Raising a lower bound with T1 and T2 operators, a few at a time: two C–C π bonds of cis-hex-3-ene-1,5-diyne

cis-hex-3-ene-1,5-diyne (C₆H₄, SMILES C#C/C=C\C#C, with its heavy atoms numbered from the left). Bond lengths in Å: C1–C2 1.20; C3–C4 1.34. We keep 4 electrons in 4 localized RHF/6-31G orbitals, and freeze the other 36. Filled in the mean field: 1 = π(C3–C4), 2 = π(C1–C2). Empty: 3 = π*(C3–C4), 4 = π*(C1–C2).

Let a_p and b_p remove an up and a down electron from orbital p, and E_pq = a_p†a_q + b_p†b_q. Then H = Σ h_pq E_pq + ½ Σ (pq|rs) (E_pq E_rs − δ_qr E_ps) is defined by these rounded integrals, with h_pq = h_qp and (pq|rs) = (qp|rs) = (rs|pq). Any others are set to zero. That can drop small repulsion integrals, apart from their mean field, which we add to h. With that and the rounding, this H is only a model of the active space. Energies are in millihartree.
h11 = −1280, h22 = −1308, h33 = −953, h44 = −929, h12 = −78, h13 = −73, h14 = 17, h23 = −5, h24 = 96, h34 = 54
(11|11) = 437, (11|22) = 220, (11|33) = 452, (11|44) = 229, (22|22) = 467, (22|33) = 227, (22|44) = 477, (33|33) = 490, (33|44) = 237, (44|44) = 511
(12|12) = 8, (13|13) = 132, (14|14) = 14, (23|23) = 14, (24|24) = 135, (34|34) = 10
(11|12) = 9, (11|14) = 38, (11|23) = 35, (11|24) = −45, (11|34) = 10, (22|12) = 7, (22|13) = 37, (22|14) = −39, (22|23) = −43, (22|24) = −6, (22|34) = 12, (33|12) = 10, (33|14) = 41, (33|23) = 39, (33|24) = −47, (33|34) = 12, (44|12) = 8, (44|13) = 40, (44|14) = −42, (44|23) = −43, (44|24) = −5, (44|34) = 14
(12|13) = 23, (12|24) = −23, (12|34) = 7, (13|14) = −5, (13|23) = −4, (13|24) = −10, (13|34) = 27, (14|23) = 12, (14|24) = −4, (23|24) = −5, (24|34) = −24

E₀ is the lowest energy of this finite-basis H for N↑ = 2 up and N↓ = 2 down electrons. Write u_p = a_p†a_p and d_p = b_p†b_p for the occupations. ⟨H⟩ is linear in the moments, the expectation values of normal-ordered products, which make up the reduced density matrices (RDMs). As H is real, we can take the state to be real, so that a product and its adjoint have the same moment. We also average every state over exchanging up and down, so that ⟨d1⟩ = ⟨u1⟩ and so on. Minimizing ⟨H⟩ over all values of the moments that meet a chosen set of necessary conditions is a semidefinite program, and gives a lower bound (the variational 2-RDM method, or bootstrap).

The N-representability conditions that we impose are:
- Sum rules: ⟨(N↑ − 2)X⟩ = ⟨(N↓ − 2)X⟩ = 0, where X is 1, a_p†a_q or b_p†b_q.
- The square O†O has ⟨O†O⟩ ≥ 0 for every real combination O of the operators in a chosen basis, so that their moment matrix ⟨A†B⟩ is positive semidefinite. It has a block for each way of changing N↑ and N↓, up to exchanging them: a†a (with b†b and 1), a†b, aa, ba, a†a†, a†b†, a and a†. Complete blocks give the P (pair), Q (hole pair) and G (particle–hole) conditions.

For a cubic operator O, the three-body terms cancel in the anticommutator {O†, O} = O†O + OO†, which we take as its square. So ⟨{O†, O}⟩ ≥ 0 is one more condition on the same moments (Erdahl). Cubic operators in the basis get blocks of their own, with entries ⟨{A†, B}⟩. The blocks are a†aa (with b†ba) and b†aa, which if complete give the T2 condition, and aaa and baa, which give T1.

This H is small enough to diagonalize, so we do that first. To make a trial state, we take the main kets of the exact lowest state, and optimize and round their amplitudes. This trial state, which we don't normalize, gives an upper bound. In its kets, pq creates the singlet pair a_p†b_q† + a_q†b_p†, and pp creates a_p†b_p†.
ψ = 500|11 22⟩ − 93|22 33⟩ − 83|11 44⟩ − 17|14 23⟩ + 15|33 44⟩ + 14|22 34⟩ + 13|11 34⟩ − 10|12 33⟩ − 9|12 44⟩ − 5|11 33⟩ − 5|13 24⟩ − 5|22 44⟩ − 3|14 33⟩ + 3|23 44⟩
Its energy is U ≈ −3457.989, and its correlation energy, counted from its first ket, is 50. The orbitals hold 1.93, 1.94, 0.07 and 0.06 electrons. By the gap we mean U minus the lower bound, and by a gain or loss a rise or fall of the lower bound. We also use E₀ to judge our progress and decide when to stop.

We start with every linear and quadratic operator in the basis. The bound is then −3459.485.

At each step we look for single operators or small groups that would rule out the current minimizer, and shortlist them, mainly by cheap estimates that use ψ. We try each candidate by solving again, and keep the one that raises the bound most per operator. Those that we show or work through are picked afterwards: the winner, and a sample that favours large gains and violations. Choices are made before rounding, and ties or very near ties are broken arbitrarily. Gains, losses and computed bounds follow from the rounded gaps, so a very small gain or loss shows as zero. Moments, matrix entries, weights and other diagnostics are each rounded from unrounded values, so they can disagree in the last digits, or show as zero when small. Numbers are computed in floating point unless they are called proved. Proved bounds are rounded outwards, and the windows between them come from the printed numbers, as do percentages. By the minimizer we mean the optimal moments, taken near their analytic centre if they aren't unique.

The dual solution is a certificate: it writes ⟨H⟩ as the bound plus nonnegative terms, such as weighted squares. A term's slack is its value in ψ, so the slacks add up to the gap and show where the bound, or ψ, falls short. In a tight certificate, an operator's square can therefore have a large weight only if the operator nearly annihilates ψ. A certificate's split into squares isn't unique, so squares that we quote in different places can come from different splits.

Step 1. The gap is 1.496. We try 22 candidates, and show 14.
Slack in each block or other part of the certificate, leaving out any that rounds to zero: a†a 0.69, a†b 0.23, aa 0.02, ba 0.34, a†a† 0.02, a†b† 0.20.
(a) The minimizer has ⟨u3d4⟩ = 0.009 (0.003 in ψ) and ⟨a1†b1†b2a2⟩ = 0.012 (0.005 in ψ; coefficient 16 in ⟨H⟩, counting every term with this moment). For A = b3†a4a3, B = b2†a3a1 and C = b1†a3a2,
⟨{A†, A}⟩ = ⟨u3⟩ + ⟨u3u4⟩ − ⟨u3d3⟩ − ⟨u3d4⟩ = 0.0004
⟨{A†, B}⟩ = ⟨a1†b3†b2a4⟩ = 0.0003, ⟨{B†, B}⟩ = ⟨u2⟩ + ⟨u1u3⟩ − ⟨u1d2⟩ − ⟨u2d3⟩ = 0.001
⟨{A†, C}⟩ = ⟨a1†b4†b2a3⟩ = −0.011, ⟨{B†, C}⟩ = −⟨a1†b1†b2a2⟩ = −0.012, ⟨{C†, C}⟩ = ⟨u1⟩ − ⟨u1d2⟩ − ⟨u1d3⟩ + ⟨u2u3⟩ = 0.049
So O = A + 0.8B + 0.4C has ⟨{O†, O}⟩ = −0.0071, against 0.0030 in ψ.
Adding b1†a3a2, b2†a3a1 and b3†a4a3 gains 0.555, though none of them helps alone.
(b) The minimizer has ⟨u3d4⟩ = 0.009 (0.003 in ψ) and ⟨a1†b4†b2a3⟩ = −0.0110 (−0.0079 in ψ; coefficient −40 in ⟨H⟩). For A = b3†a4a3, B = b2†a4a2 and C = b1†a3a2,
⟨{A†, A}⟩ = ⟨u3⟩ + ⟨u3u4⟩ − ⟨u3d3⟩ − ⟨u3d4⟩ = 0.000
⟨{A†, B}⟩ = −⟨a2†b3†b2a3⟩ = −0.0006, ⟨{B†, B}⟩ = ⟨u2⟩ + ⟨u2u4⟩ − ⟨u2d2⟩ − ⟨u2d4⟩ = 0.002
⟨{A†, C}⟩ = ⟨a1†b4†b2a3⟩ = −0.011, ⟨{B†, C}⟩ = −⟨a1†b4†b3a2⟩ = 0.013, ⟨{C†, C}⟩ = ⟨u1⟩ − ⟨u1d2⟩ − ⟨u1d3⟩ + ⟨u2u3⟩ = 0.049
So O = A − 0.9B + 0.5C has ⟨{O†, O}⟩ = −0.0078, against 0.0023 in ψ.
Adding b1†a3a2, b2†a4a2 and b3†a4a3 gains 0.418, though none of them helps alone.
Gains from other candidates: b1†b4a1, b1†b3a2 and b1†b2a3 → 0.367; b2†b4a1, b2†b3a2 and b2†b1a4 → 0.316; b1†a2a1, b3†a4a1 and b4†a4a2 → 0.481; b1†a3a1 and b2†a4a1 → 0.347; b2†a4a1 and b4†a4a3 → 0.364; b3a2a1, b2a3a1 and b1a4a1 → 0.418; b3a2a1, b1a4a1 and b2a4a2 → 0.555; b4a2a1 and b2a3a2 → 0.364; b2a3a1 and b1a4a1 → 0.308; b4a4a1 and b2a4a3 → 0.295; b2a3a2 and b1a4a2 → 0.347; b3a3a2 and b1a4a3 → 0.312.
We keep b1†a3a2, b2†a3a1 and b3†a4a3.

Step 2. The gap is 0.941. We try 24 candidates, and show 8.
Terms with most slack, taking at most one from each block: the square of u3 + d3 + 0.98 u1 − 2.01 + … with weight 239 has 0.13; the square of b3†a4a3 + 0.58 b2†a3a1 + 0.25 b1†a3a2 with weight 205 has 0.12.
(a) The minimizer has ⟨u1d3⟩ = 0.0026 (0.0018 in ψ) and ⟨a1†b4†b3a2⟩ = −0.0137 (−0.0121 in ψ; coefficient 28 in ⟨H⟩). For A = b1†a3a1 and B = b2†a4a1,
⟨{A†, A}⟩ = ⟨u1⟩ + ⟨u1u3⟩ − ⟨u1d1⟩ − ⟨u1d3⟩ = 0.0019
⟨{A†, B}⟩ = −⟨a1†b4†b3a2⟩ = 0.0137, ⟨{B†, B}⟩ = ⟨u2⟩ + ⟨u1u4⟩ − ⟨u1d2⟩ − ⟨u2d4⟩ = 0.057
So O = A − 0.2B has ⟨{O†, O}⟩ = −0.0013, against 0.00039 in ψ.
Adding b1†a3a1 and b2†a4a1 gains 0.197, and separately they gain 0.010 and 0.000.
(b) The minimizer has ⟨u1d4⟩ = 0.0265 (0.0283 in ψ) and ⟨u4⟩ = 0.0313 (0.0304 in ψ). For A = b1a4a2 and B = b2a3a2,
⟨{A†, A}⟩ = 1 − ⟨u1⟩ − ⟨u2⟩ − ⟨u4⟩ + ⟨u1d2⟩ + ⟨u1d4⟩ + ⟨u2u4⟩ = 0.0019
⟨{A†, B}⟩ = ⟨a1†b4†b3a2⟩ = −0.0137, ⟨{B†, B}⟩ = 1 − 2⟨u2⟩ − ⟨u3⟩ + ⟨u2u3⟩ + ⟨u2d2⟩ + ⟨u2d3⟩ = 0.057
So O = A + 0.2B has ⟨{O†, O}⟩ = −0.0013, against 0.00039 in ψ.
Adding b2a3a2 and b1a4a2 gains 0.130, though neither helps alone.
(c) The minimizer has ⟨u1d4⟩ = 0.0265 (0.0283 in ψ) and ⟨a1†b4†b2a3⟩ = −0.0105 (−0.0079 in ψ; coefficient −40 in ⟨H⟩). For A = b1a4a2, B = b4a2a1 and C = b2a3a2,
⟨{A†, A}⟩ = 1 − ⟨u1⟩ − ⟨u2⟩ − ⟨u4⟩ + ⟨u1d2⟩ + ⟨u1d4⟩ + ⟨u2u4⟩ = 0.0019
⟨{A†, B}⟩ = −⟨a1†b4†b1a4⟩ = −0.0012, ⟨{B†, B}⟩ = 1 − ⟨u1⟩ − ⟨u2⟩ − ⟨u4⟩ + ⟨u1u2⟩ + ⟨u1d4⟩ + ⟨u2d4⟩ = 0.0009
⟨{A†, C}⟩ = ⟨a1†b4†b3a2⟩ = −0.0137, ⟨{B†, C}⟩ = −⟨a1†b4†b2a3⟩ = 0.0105, ⟨{C†, C}⟩ = 1 − 2⟨u2⟩ − ⟨u3⟩ + ⟨u2u3⟩ + ⟨u2d2⟩ + ⟨u2d3⟩ = 0.057
So O = A − 0.9B + 0.4C has ⟨{O†, O}⟩ = −0.0046, against 0.00069 in ψ.
Adding b4a2a1, b2a3a2 and b1a4a2 gains 0.181, though none of them helps alone.
Gains from other candidates: b1†a3a1 → 0.010; b1†a3a1, b2†a4a1 and b4†a4a3 → 0.245; b1†a4a1 → 0.047; b2†a4a1 and b4†a4a3 → 0.099; b2†a4a2 → 0.057.
We keep b1†a3a1 and b2†a4a1.

Step 3. The gap is 0.744. We try 24 candidates, and show 13.
Slack by part: a†a 0.30, a†b 0.04, aa 0.01, ba 0.14, a†a† 0.01, a†b† 0.06, b†aa 0.18.
(a) The minimizer has ⟨a1†b3†b4a2⟩ = −0.0020 (−0.0011 in ψ; coefficient 28 in ⟨H⟩). For A = b2a4a1 and B = b1a3a1,
⟨{A†, A}⟩ = 1 − ⟨u1⟩ − ⟨u2⟩ − ⟨u4⟩ + ⟨u1u4⟩ + ⟨u1d2⟩ + ⟨u2d4⟩ = 0.0009
⟨{A†, B}⟩ = ⟨a1†b3†b4a2⟩ = −0.0020, ⟨{B†, B}⟩ = 1 − 2⟨u1⟩ − ⟨u3⟩ + ⟨u1u3⟩ + ⟨u1d1⟩ + ⟨u1d3⟩ = 0.0015
So O = A + 0.9B has ⟨{O†, O}⟩ = −0.0015, against 0.00008 in ψ.
Adding b1a3a1 and b2a4a1 gains 0.071, though neither helps alone.
(b) For A = b2†a4a2 and B = b1†a3a2,
⟨{A†, A}⟩ = ⟨u2⟩ + ⟨u2u4⟩ − ⟨u2d2⟩ − ⟨u2d4⟩ = 0.00230
⟨{A†, B}⟩ = −⟨a1†b4†b3a2⟩ = 0.01219, ⟨{B†, B}⟩ = ⟨u1⟩ − ⟨u1d2⟩ − ⟨u1d3⟩ + ⟨u2u3⟩ = 0.0585
So O = A − 0.2B has ⟨{O†, O}⟩ = −0.00024, against 0.00039 in ψ.
Adding b2†a4a2 gains 0.030.
(c) The minimizer has ⟨u3d4⟩ = 0.0043 (0.0034 in ψ) and ⟨u4d4⟩ = 0.0286 (0.0273 in ψ). For A = b4†a4a3, B = b3†a4a3, C = b2†a4a1 and D = b1†a3a2,
⟨{A†, A}⟩ = ⟨u4⟩ + ⟨u3u4⟩ − ⟨u3d4⟩ − ⟨u4d4⟩ = 0.00158
⟨{A†, B}⟩ = ⟨a3†a4⟩ − ⟨d3a3†a4⟩ − ⟨d4a3†a4⟩ = −0.00089, ⟨{B†, B}⟩ = ⟨u3⟩ + ⟨u3u4⟩ − ⟨u3d3⟩ − ⟨u3d4⟩ = 0.0018
⟨{A†, C}⟩ = −⟨a1†b4†b2a3⟩ = 0.0097, ⟨{B†, C}⟩ = −⟨a1†b3†b2a3⟩ = −0.0003, ⟨{C†, C}⟩ = ⟨u2⟩ + ⟨u1u4⟩ − ⟨u1d2⟩ − ⟨u2d4⟩ = 0.059
⟨{A†, D}⟩ = ⟨a1†b4†b2a4⟩ = 0.0000, ⟨{B†, D}⟩ = ⟨a1†b4†b2a3⟩ = −0.0097, ⟨{C†, D}⟩ = 0, ⟨{D†, D}⟩ = ⟨u1⟩ − ⟨u1d2⟩ − ⟨u1d3⟩ + ⟨u2u3⟩ = 0.058
So O = A + 0.9B − 0.2C + 0.1D has ⟨{O†, O}⟩ = −0.0011, against 0.00040 in ψ.
Adding b4†a4a3 gains 0.048.
Gains from other candidates: b1†a2a1 → 0.007; b1†a4a1 → 0.090; b1†a4a2 → 0.019; b3†a2a1 → 0.091; b3†a3a1 → 0.003; b3†a4a1 → 0.025; b4†a2a1 → 0.022; b4†a3a1 → 0.012; b4†a4a2 → 0.013; b3a3a1, b4a3a2 and b4a4a2 → 0.069.
We keep b3†a2a1, which takes two electrons from π(C3–C4) and π(C1–C2) and puts one into π*(C3–C4).

Step 4. The gap is 0.653. We try 24 candidates, and show 9.
Terms with most slack: the square of u3 + d3 + 0.99 u1 − 2.01 + … with weight 243 has 0.10; the square of b4a2 − b2a4 + 0.73 b3a1 − 0.73 b1a3 + … with weight 33 has 0.07; the square of b3†a4a3 + 0.38 b2†a3a1 − 0.33 b1†a3a1 + 0.21 b1†a3a2 + … with weight 231 has 0.06.
(a) The minimizer has ⟨a1†b3†b4a2⟩ = −0.0019 (−0.0011 in ψ; coefficient 28 in ⟨H⟩). For A = b1†a4a1 and B = b2†a3a1,
⟨{A†, A}⟩ = ⟨u1⟩ + ⟨u1u4⟩ − ⟨u1d1⟩ − ⟨u1d4⟩ = 0.00128
⟨{A†, B}⟩ = −⟨a1†b3†b4a2⟩ = 0.00190, ⟨{B†, B}⟩ = ⟨u2⟩ + ⟨u1u3⟩ − ⟨u1d2⟩ − ⟨u2d3⟩ = 0.0019
So O = A − 0.8B has ⟨{O†, O}⟩ = −0.00054, against 0.000042 in ψ.
Adding b1†a4a1 gains 0.071.
(b) The minimizer has ⟨a1†b3†b4a2⟩ = −0.0019 (−0.0011 in ψ; coefficient 28 in ⟨H⟩). For A = b2a4a1 and B = b1a3a1,
⟨{A†, A}⟩ = 1 − ⟨u1⟩ − ⟨u2⟩ − ⟨u4⟩ + ⟨u1u4⟩ + ⟨u1d2⟩ + ⟨u2d4⟩ = 0.0007
⟨{A†, B}⟩ = ⟨a1†b3†b4a2⟩ = −0.0019, ⟨{B†, B}⟩ = 1 − 2⟨u1⟩ − ⟨u3⟩ + ⟨u1u3⟩ + ⟨u1d1⟩ + ⟨u1d3⟩ = 0.0015
So O = A + 0.8B has ⟨{O†, O}⟩ = −0.0014, against 0.00004 in ψ.
Adding b1a3a1 and b2a4a1 gains 0.089, though neither helps alone.
Gains from other candidates: b1†a2a1 → 0.007; b2†a4a2 → 0.038; b2†a4a2, b3†a4a2 and b4†a3a2 → 0.102; b3†a3a2 → 0.014; b4†a3a1 → 0.019; b4†a4a2 → 0.010; b4†a4a3 → 0.029.
We keep b1†a4a1, which takes two electrons from π(C3–C4) and π*(C1–C2) and puts one into π(C3–C4). The new certificate has b1†a4a1 in the square of b1†a4a1 − b2†a3a1 − 0.6 b1†a3a1 − 0.55 b3†a4a3 + …, with weight 80, and its cross terms with b1†a4a1 supply 88 of the coefficient 264 of ⟨a1†b3†b1a3⟩ in ⟨H⟩.

Step 5. The gap is 0.582. We try 24 candidates, and show 9.
(a) The minimizer has ⟨u3d4⟩ = 0.0048 (0.0034 in ψ) and ⟨a2†b3†b2a3⟩ = 0.0010 (0.0016 in ψ; coefficient 28 in ⟨H⟩). For A = b2†a4a2, B = b3†a4a3 and C = b1†a3a2,
⟨{A†, A}⟩ = ⟨u2⟩ + ⟨u2u4⟩ − ⟨u2d2⟩ − ⟨u2d4⟩ = 0.0024
⟨{A†, B}⟩ = −⟨a2†b3†b2a3⟩ = −0.0010, ⟨{B†, B}⟩ = ⟨u3⟩ + ⟨u3u4⟩ − ⟨u3d3⟩ − ⟨u3d4⟩ = 0.0015
⟨{A†, C}⟩ = −⟨a1†b4†b3a2⟩ = 0.0122, ⟨{B†, C}⟩ = ⟨a1†b4†b2a3⟩ = −0.0090, ⟨{C†, C}⟩ = ⟨u1⟩ − ⟨u1d2⟩ − ⟨u1d3⟩ + ⟨u2u3⟩ = 0.058
So O = A − 0.9B − 0.3C has ⟨{O†, O}⟩ = −0.0015, against 0.00038 in ψ.
Adding b2†a4a2 gains 0.097.
(b) The minimizer has ⟨u1u4⟩ = 0.0259 (0.0267 in ψ) and ⟨u4⟩ = 0.0312 (0.0304 in ψ). For A = b2a4a1 and B = b1a3a1,
⟨{A†, A}⟩ = 1 − ⟨u1⟩ − ⟨u2⟩ − ⟨u4⟩ + ⟨u1u4⟩ + ⟨u1d2⟩ + ⟨u2d4⟩ = 0.0007
⟨{A†, B}⟩ = ⟨a1†b3†b4a2⟩ = −0.00154, ⟨{B†, B}⟩ = 1 − 2⟨u1⟩ − ⟨u3⟩ + ⟨u1u3⟩ + ⟨u1d1⟩ + ⟨u1d3⟩ = 0.0016
So O = A + 0.8B has ⟨{O†, O}⟩ = −0.00074, against 0.000042 in ψ.
Adding b1a3a1 and b2a4a1 gains 0.051, though neither helps alone.
Gains from other candidates: b1†a2a1, b2†a2a1 and b4†a3a2 → 0.106; b1†a4a2 → 0.057; b1†a4a3 → 0.010; b2†a2a1, b3†a3a1 and b4†a3a2 → 0.132; b2†a3a2 → 0.016; b3†a4a1 → 0.033; b4†a4a3 → 0.058.
We keep b2†a4a2, which takes two electrons from π(C1–C2) and π*(C1–C2) and puts one into π(C1–C2).

Step 6. The gap is 0.485. We try 23 candidates, and show 8.
(a) The minimizer has ⟨u4d4⟩ = 0.0282 (0.0273 in ψ) and ⟨u3d4⟩ = 0.0039 (0.0034 in ψ). For A = b4†a4a3, B = b3†a4a3, C = b1†a3a2 and D = b2†a4a1,
⟨{A†, A}⟩ = ⟨u4⟩ + ⟨u3u4⟩ − ⟨u3d4⟩ − ⟨u4d4⟩ = 0.00108
⟨{A†, B}⟩ = ⟨a3†a4⟩ − ⟨d3a3†a4⟩ − ⟨d4a3†a4⟩ = −0.00057, ⟨{B†, B}⟩ = ⟨u3⟩ + ⟨u3u4⟩ − ⟨u3d3⟩ − ⟨u3d4⟩ = 0.0015
⟨{A†, C}⟩ = ⟨a1†b4†b2a4⟩ = −0.0001, ⟨{B†, C}⟩ = ⟨a1†b4†b2a3⟩ = −0.0090, ⟨{C†, C}⟩ = ⟨u1⟩ − ⟨u1d2⟩ − ⟨u1d3⟩ + ⟨u2u3⟩ = 0.059
⟨{A†, D}⟩ = −⟨a1†b4†b2a3⟩ = 0.0090, ⟨{B†, D}⟩ = −⟨a1†b3†b2a3⟩ = 0.0001, ⟨{C†, D}⟩ = 0, ⟨{D†, D}⟩ = ⟨u2⟩ + ⟨u1u4⟩ − ⟨u1d2⟩ − ⟨u2d4⟩ = 0.060
So O = A + 0.7B + 0.1C − 0.1D has ⟨{O†, O}⟩ = −0.00089, against 0.00016 in ψ.
Adding b4†a4a3 gains 0.098.
(b) The minimizer has ⟨u4⟩ = 0.0311 (0.0304 in ψ) and ⟨a1†b4†b2a3⟩ = −0.0090 (−0.0079 in ψ; coefficient −40 in ⟨H⟩). For A = b4a2a1, B = b3a2a1 and C = b2a3a2,
⟨{A†, A}⟩ = 1 − ⟨u1⟩ − ⟨u2⟩ − ⟨u4⟩ + ⟨u1u2⟩ + ⟨u1d4⟩ + ⟨u2d4⟩ = 0.00108
⟨{A†, B}⟩ = −⟨a3†a4⟩ + ⟨d1a3†a4⟩ + ⟨d2a3†a4⟩ = −0.0006, ⟨{B†, B}⟩ = 1 − ⟨u1⟩ − ⟨u2⟩ − ⟨u3⟩ + ⟨u1u2⟩ + ⟨u1d3⟩ + ⟨u2d3⟩ = 0.0015
⟨{A†, C}⟩ = −⟨a1†b4†b2a3⟩ = 0.0090, ⟨{B†, C}⟩ = −⟨a1†b3†b2a3⟩ = 0.0001, ⟨{C†, C}⟩ = 1 − 2⟨u2⟩ − ⟨u3⟩ + ⟨u2u3⟩ + ⟨u2d2⟩ + ⟨u2d3⟩ = 0.060
So O = A + 0.3B − 0.15C has ⟨{O†, O}⟩ = −0.00050, against 0.00017 in ψ.
Adding b3a2a1, b4a2a1 and b2a3a2 gains 0.046, though none of them helps alone.
Gains from other candidates: b2†a3a2 → 0.014; b3†a3a1 → 0.009; b3†a4a2 → 0.041; b4†a3a1 → 0.020; b4†a3a2 → 0.008; b4a2a1, b2a3a2 and b3a3a2 → 0.027.
We keep b4†a4a3, which takes two electrons from π*(C3–C4) and π*(C1–C2) and puts one into π*(C1–C2).

In tables, O combines the new operators, and perhaps some already in the basis, so that its square has a negative average at the minimizer.

Step 7. The gap is 0.387. We try 24 candidates, and show 7.
add | O | ⟨{O†, O}⟩ | in ψ | gain
b1†a4a2 | b1†a4a2 − 0.14 b1†a3a2 + 0.1 b2†a4a1 − 0.05 b3†a2a1 | −0.00025 | 0.00018 | 0.040
b1†a4a3 | b4†a4a3 + 0.4 b1†a3a1 − 0.22 b2†a4a1 + 0.2 b1†a4a1 − 0.01 b1†a4a3 | −0.000055 | 0.00017 | 0.012
b2†a2a1 | b2†a4a2 + 0.4 b2†a3a1 − 0.3 b2†a2a1 − 0.16 b1†a3a2 | −0.000082 | 0.00010 | 0.005
b3†a4a1 | b4†a4a3 + 0.5 b1†a3a1 − 0.24 b2†a4a1 − 0.06 b3†a4a1 | −0.00018 | 0.00015 | 0.038
b4†a2a1 | b2†a3a1 − 0.9 b2†a4a2 + 0.25 b1†a3a2 − 0.2 b2†a4a1 + 0.07 b4†a2a1 | −0.00050 | 0.000061 | 0.046
b1a3a1, b2a4a1 | b2a4a1 + 0.7 b1a3a1 | −0.00022 | 0.000033 | 0.022
b3a3a1, b1a4a1, b4a3a2 | b3a3a1 + 0.8 b4a3a2 + 0.04 b1a4a1 | −0.00019 | 0.000074 | 0.016
We keep b4†a2a1, which takes two electrons from π(C3–C4) and π(C1–C2) and puts one into π*(C1–C2). The new certificate has b4†a2a1 in the square of b2†a3a1 + 0.82 b3†a4a3 − 0.78 b2†a4a2 + 0.05 b4†a2a1 + …, with weight 125, and its cross terms with b4†a2a1 supply −11 of the coefficient −20 of ⟨a2†b2†b4a3⟩ in ⟨H⟩.

Step 8. The gap is 0.341. We try 23 candidates, and show 10.
Terms with most slack: the square of u3 + d3 + 0.98 u1 − 2.02 + … with weight 137 has 0.08; the square of a1†b1† − 0.38 a2†b2† + 0.23 a1†b3† + 0.23 a3†b1† + … with weight 203 has 0.029.
(a) The minimizer has ⟨d2a2†a3⟩ = 0.0022 (−0.0001 in ψ; coefficient −172 in ⟨H⟩) and ⟨d3a2†a3⟩ = −0.0003 (0.0005 in ψ; coefficient 156 in ⟨H⟩). For A = b3†a4a3, B = b2†a4a2, C = b3†a4a2 and D = b1†a3a2,
⟨{A†, A}⟩ = ⟨u3⟩ + ⟨u3u4⟩ − ⟨u3d3⟩ − ⟨u3d4⟩ = 0.00134
⟨{A†, B}⟩ = −⟨a2†b3†b2a3⟩ = −0.00165, ⟨{B†, B}⟩ = ⟨u2⟩ + ⟨u2u4⟩ − ⟨u2d2⟩ − ⟨u2d4⟩ = 0.00270
⟨{A†, C}⟩ = ⟨u4a2†a3⟩ − ⟨d3a2†a3⟩ = 0.00011, ⟨{B†, C}⟩ = ⟨a2†a3⟩ − ⟨d2a2†a3⟩ − ⟨d4a2†a3⟩ = −0.00017, ⟨{C†, C}⟩ = ⟨u3⟩ + ⟨u2u4⟩ − ⟨u2d3⟩ − ⟨u3d4⟩ = 0.00094
⟨{A†, D}⟩ = ⟨a1†b4†b2a3⟩ = −0.00877, ⟨{B†, D}⟩ = −⟨a1†b4†b3a2⟩ = 0.0119, ⟨{C†, D}⟩ = −⟨a1†b4†b3a3⟩ = 0.0023, ⟨{D†, D}⟩ = ⟨u1⟩ − ⟨u1d2⟩ − ⟨u1d3⟩ + ⟨u2u3⟩ = 0.0601
So O = A − 0.8B − 0.8C + 0.3D has ⟨{O†, O}⟩ = −0.00075, against 0.0010 in ψ.
Adding b3†a4a2 gains 0.033.
(b) The minimizer has ⟨u4d4⟩ = 0.0279 (0.0273 in ψ) and ⟨a1†b4†b2a3⟩ = −0.0088 (−0.0079 in ψ; coefficient −40 in ⟨H⟩). For A = b4†a4a3, B = b2†a4a1 and C = b3†a4a1,
⟨{A†, A}⟩ = ⟨u4⟩ + ⟨u3u4⟩ − ⟨u3d4⟩ − ⟨u4d4⟩ = 0.001313
⟨{A†, B}⟩ = −⟨a1†b4†b2a3⟩ = 0.00877, ⟨{B†, B}⟩ = ⟨u2⟩ + ⟨u1u4⟩ − ⟨u1d2⟩ − ⟨u2d4⟩ = 0.0601
⟨{A†, C}⟩ = −⟨a1†b4†b3a3⟩ = 0.00231, ⟨{B†, C}⟩ = ⟨a2†a3⟩ − ⟨d1a2†a3⟩ − ⟨d4a2†a3⟩ = 0, ⟨{C†, C}⟩ = ⟨u3⟩ + ⟨u1u4⟩ − ⟨u1d3⟩ − ⟨u3d4⟩ = 0.059
So O = A − 0.15B − 0.04C has ⟨{O†, O}⟩ = −0.000056, against 0.00010 in ψ.
Adding b3†a4a1 gains 0.030.
Gains from other candidates: b1†a4a3 → 0.009; b1†a4a3, b3†a4a1 and b3†a4a2 → 0.071; b2†a3a2 → 0.006; b3†a3a1 → 0.001; b3†a3a1 and b3†a4a2 → 0.062; b4†a3a1 → 0.015; b4†a4a2 → 0.005; b1a3a1 and b2a4a1 → 0.001.
We keep b3†a4a2, which takes two electrons from π(C1–C2) and π*(C1–C2) and puts one into π*(C3–C4). Since b3†a4a2 takes an electron from the nearly empty π*(C1–C2), and its adjoint puts an electron into the nearly full π(C1–C2), both nearly annihilate ψ, and its square averages to only 0.0009 there. The new certificate has b3†a4a2 in the square of b2†a4a2 − 0.96 b2†a3a1 − 0.8 b3†a4a3 + 0.26 b3†a4a2 + …, with weight 118, and its cross terms with b3†a4a2 supply −62 of the coefficient −172 of ⟨d2a2†a3⟩ in ⟨H⟩.

Step 9. The gap is 0.308. We try 22 candidates, and show 10.
add | O | ⟨{O†, O}⟩ | in ψ | gain
b1†a4a3 | b4†a4a3 + 0.3 b1†a3a1 − 0.2 b2†a4a1 − 0.2 b3†a4a2 − 0.01 b1†a4a3 | −0.000043 | 0.000066 | 0.009
b1†a4a3, b4†a3a1 | b4†a4a3 + 0.8 b1†a3a1 − 0.7 b4†a3a1 − 0.3 b2†a4a1 − 0.02 b1†a4a3 | −0.00051 | 0.00086 | 0.038
b2†a2a1 | b2†a4a2 + 0.5 b2†a3a1 − 0.4 b2†a2a1 − 0.16 b1†a3a2 | −0.00020 | 0.00011 | 0.012
b2†a4a3, b3†a4a1, b4†a3a1 | b4†a3a1 − 0.8 b1†a3a1 − 0.8 b4†a4a3 + 0.3 b2†a4a1 + 0.1 b3†a4a1 − 0.01 b2†a4a3 | −0.0012 | 0.00055 | 0.107
b3†a3a1 | b3†a4a2 + 0.5 b2†a4a2 + 0.5 b3†a3a1 − 0.14 b1†a3a2 | −0.00016 | 0.00026 | 0.029
b3†a4a1 | b4†a4a3 + 0.4 b1†a3a1 − 0.22 b2†a4a1 + 0.2 b1†a4a1 − 0.05 b3†a4a1 | −0.00012 | 0.00010 | 0.027
b3†a4a1, b4†a3a1 | b4†a3a1 − b4†a4a3 − 0.9 b1†a3a1 + 0.3 b2†a4a1 + 0.1 b3†a4a1 | −0.0012 | 0.00084 | 0.070
b4†a3a1 | b4†a4a3 + 0.7 b1†a3a1 − 0.6 b4†a3a1 − 0.3 b2†a4a1 | −0.00023 | 0.00060 | 0.016
b4†a3a2 | b2†a4a2 + 0.6 b2†a3a1 + 0.3 b3†a4a2 − 0.16 b1†a3a2 + 0.07 b4†a3a2 | −0.00015 | 0.00012 | 0.029
b1a3a1, b2a4a1 | b2a4a1 + 0.7 b1a3a1 | −0.000076 | 0.000033 | 0.003
We keep b2†a4a3, b3†a4a1 and b4†a3a1. To see why b4†a3a1 and b2†a4a3 go together, note that (b4†a3a1)†|12 44⟩ = −(b2†a4a3)†|11 22⟩. These kets have amplitudes −9 and 500 in ψ, so they cancel in the adjoint of b4†a3a1 − 0.018 b2†a4a3. Its square averages to 0.00061 in ψ, against 0.00090 for b4†a3a1 alone.

Step 10. The gap is 0.201. We try 17 candidates, and show 8.
For A = b2†a2a1, B = b1†a2a1, C = b4†a3a2 and D = b3†a4a1,
⟨{A†, A}⟩ = ⟨u2⟩ + ⟨u1u2⟩ − ⟨u1d2⟩ − ⟨u2d2⟩ = 0.00132
⟨{A†, B}⟩ = ⟨a1†a2⟩ − ⟨d1a1†a2⟩ − ⟨d2a1†a2⟩ = −0.00023, ⟨{B†, B}⟩ = ⟨u1⟩ + ⟨u1u2⟩ − ⟨u1d1⟩ − ⟨u1d2⟩ = 0.00142
⟨{A†, C}⟩ = ⟨a1†b4†b2a3⟩ = −0.00883, ⟨{B†, C}⟩ = ⟨a1†b3†b1a4⟩ = −0.00007, ⟨{C†, C}⟩ = ⟨u4⟩ + ⟨u2u3⟩ − ⟨u2d4⟩ − ⟨u3d4⟩ = 0.0598
⟨{A†, D}⟩ = −⟨a2†b3†b2a4⟩ = −0.00009, ⟨{B†, D}⟩ = −⟨a1†b4†b2a3⟩ = 0.0088, ⟨{C†, D}⟩ = 0, ⟨{D†, D}⟩ = ⟨u3⟩ + ⟨u1u4⟩ − ⟨u1d3⟩ − ⟨u3d4⟩ = 0.060
So O = A + 0.8B + 0.15C − 0.1D has ⟨{O†, O}⟩ = −0.00025, against 0.00010 in ψ.
Adding b1†a2a1, b2†a2a1 and b4†a3a2 gains 0.074, and separately they gain 0.018, 0.042 and 0.029.
Gains from other candidates: b1†a4a3 → 0.035; b2†a2a1 → 0.042; b2†a3a2 → 0.015; b3†a3a1 → 0.042; b3†a3a2 → 0.015; b4†a4a2 → 0.017; b1a3a1 and b2a4a1 → 0.002.
We keep b2†a2a1, which takes two electrons from π(C3–C4) and π(C1–C2) and puts one into π(C1–C2). Note that (b2†a2a1)†|14 23⟩ = −(b2†a4a3)†|11 22⟩ and (b2†a2a1)†|13 24⟩ = (b2†a4a3)†|11 22⟩. In ψ, |14 23⟩, |13 24⟩ and |11 22⟩ have amplitudes −17, −5 and 500, so they cancel in the adjoint of b2†a2a1 − 0.024 b2†a4a3. Its square averages to 0.00054 in ψ, against 0.0011 for b2†a2a1 alone. The new certificate has b2†a2a1 in the square of b4†a3a1 + 0.77 b2†a2a1 + 0.36 b2†a3a1 + 0.29 b3†a4a3 + …, with weight 165, and its cross terms with b2†a2a1 supply −93 of the coefficient −172 of ⟨d2a2†a3⟩ in ⟨H⟩.

Step 11. The gap is 0.159. We try 15 candidates, and show 7.
Terms with most slack: the square of a2†a4 + b2†b4 − 0.45 a1†a3 − 0.9 + … with weight 98 has 0.026; the square of b2†a3a1 − 0.55 b1†a4a1 + 0.36 b3†a4a3 + 0.36 b4†a3a1 + … with weight 345 has 0.022.
add | O | ⟨{O†, O}⟩ | in ψ | gain
b1†a2a1 | b1†a2a1 − 0.7 b1†a3a1 + 0.16 b2†a4a1 − 0.1 b3†a4a1 − 0.01 b3†a2a1 | −0.00022 | 0.00012 | 0.026
b1†a4a2 | b1†a4a2 + 0.6 b1†a4a1 − 0.13 b1†a3a2 − 0.06 b3†a2a1 + 0.02 b4†a2a1 | −0.00016 | 0.000089 | 0.023
b1†a4a3 | b3†a4a2 − 0.4 b2†a2a1 + 0.4 b2†a4a2 − 0.1 b1†a3a2 − 0.1 b3†a4a1 + 0.04 b1†a4a3 | −0.00011 | 0.00011 | 0.021
b2†a3a2 | b2†a3a2 − 0.5 b2†a4a2 + 0.2 b2†a2a1 − 0.2 b3†a4a2 − 0.04 b3†a2a1 + 0.017 b4†a2a1 | −0.000055 | 0.000045 | 0.008
b3†a3a1 | b2†a4a2 + 0.9 b3†a4a2 + 0.4 b3†a3a1 − 0.22 b1†a3a2 + 0.1 b2†a4a1 − 0.03 b4†a2a1 | −0.00020 | 0.00013 | 0.038
b3†a3a2 | b4†a4a3 + 0.9 b4†a3a1 − 0.6 b3†a3a2 − 0.13 b2†a4a1 | −0.00015 | 0.000076 | 0.009
b4†a4a1 | b3†a4a2 + 0.9 b3†a4a3 + 0.8 b2†a4a2 − 0.8 b4†a4a1 + 0.7 b1†a4a1 | −0.00042 | 0.000047 | 0.036
We keep b3†a3a1, which takes two electrons from π(C3–C4) and π*(C3–C4) and puts one into π*(C3–C4).

With 16 operators added, the bound is −3458.110 and the gap is 0.121. We stop here, because little is left to gain in this way.

Gains from completing one block: a†aa → 0.085; b†aa → 0.069; aaa → 0.000; baa → 0.069.
Completing every cubic block would leave a gap of 0.036.

The sum-of-squares certificate for the conditions that we chose, rounded to rational numbers and verified in exact arithmetic, proves E₀ ≥ −3458.110. These are some of its main squares:
weight | operator | slack
400 | a1†b1† + 0.19 a3†b3† + 0.12 a2†b2† − 0.03 a3†b4† + … | 0.011
500 | b2†a3a1 + 0.41 b4†a3a1 − 0.22 b3†a4a2 − 0.16 b4†a4a3 + … | 0.012
327 | b1†a4a1 − 0.39 b3†a4a3 + 0.31 b4†a3a1 − 0.14 b3†a4a2 + … | 0.010
226 | b4†a3a1 + 0.65 b2†a2a1 − 0.46 b1†a3a1 + 0.39 b2†a4a2 + … | 0.002
202 | b4†a4a3 − 0.69 b2†a4a2 + 0.54 b3†a4a3 + 0.32 b1†a3a1 + … | 0.007
52 | b1†a3a1 + 0.82 b3†a4a2 + 0.64 b2†a2a1 + 0.6 b3†a3a1 + … | 0.001
Since b4†a3a1 takes an electron from the nearly empty π*(C3–C4), and its adjoint takes an electron from the nearly empty π*(C1–C2), both nearly annihilate ψ, and its square averages to only 0.0009 there.

With the trial state, we have proved −3458.110 ≤ E₀ ≤ −3457.989, a window of 0.121, or 0.24% of ψ's correlation energy. Our earlier diagonalization gave E₀ ≈ −3458.025, so the lower bound is off by 0.085 and the upper by 0.036.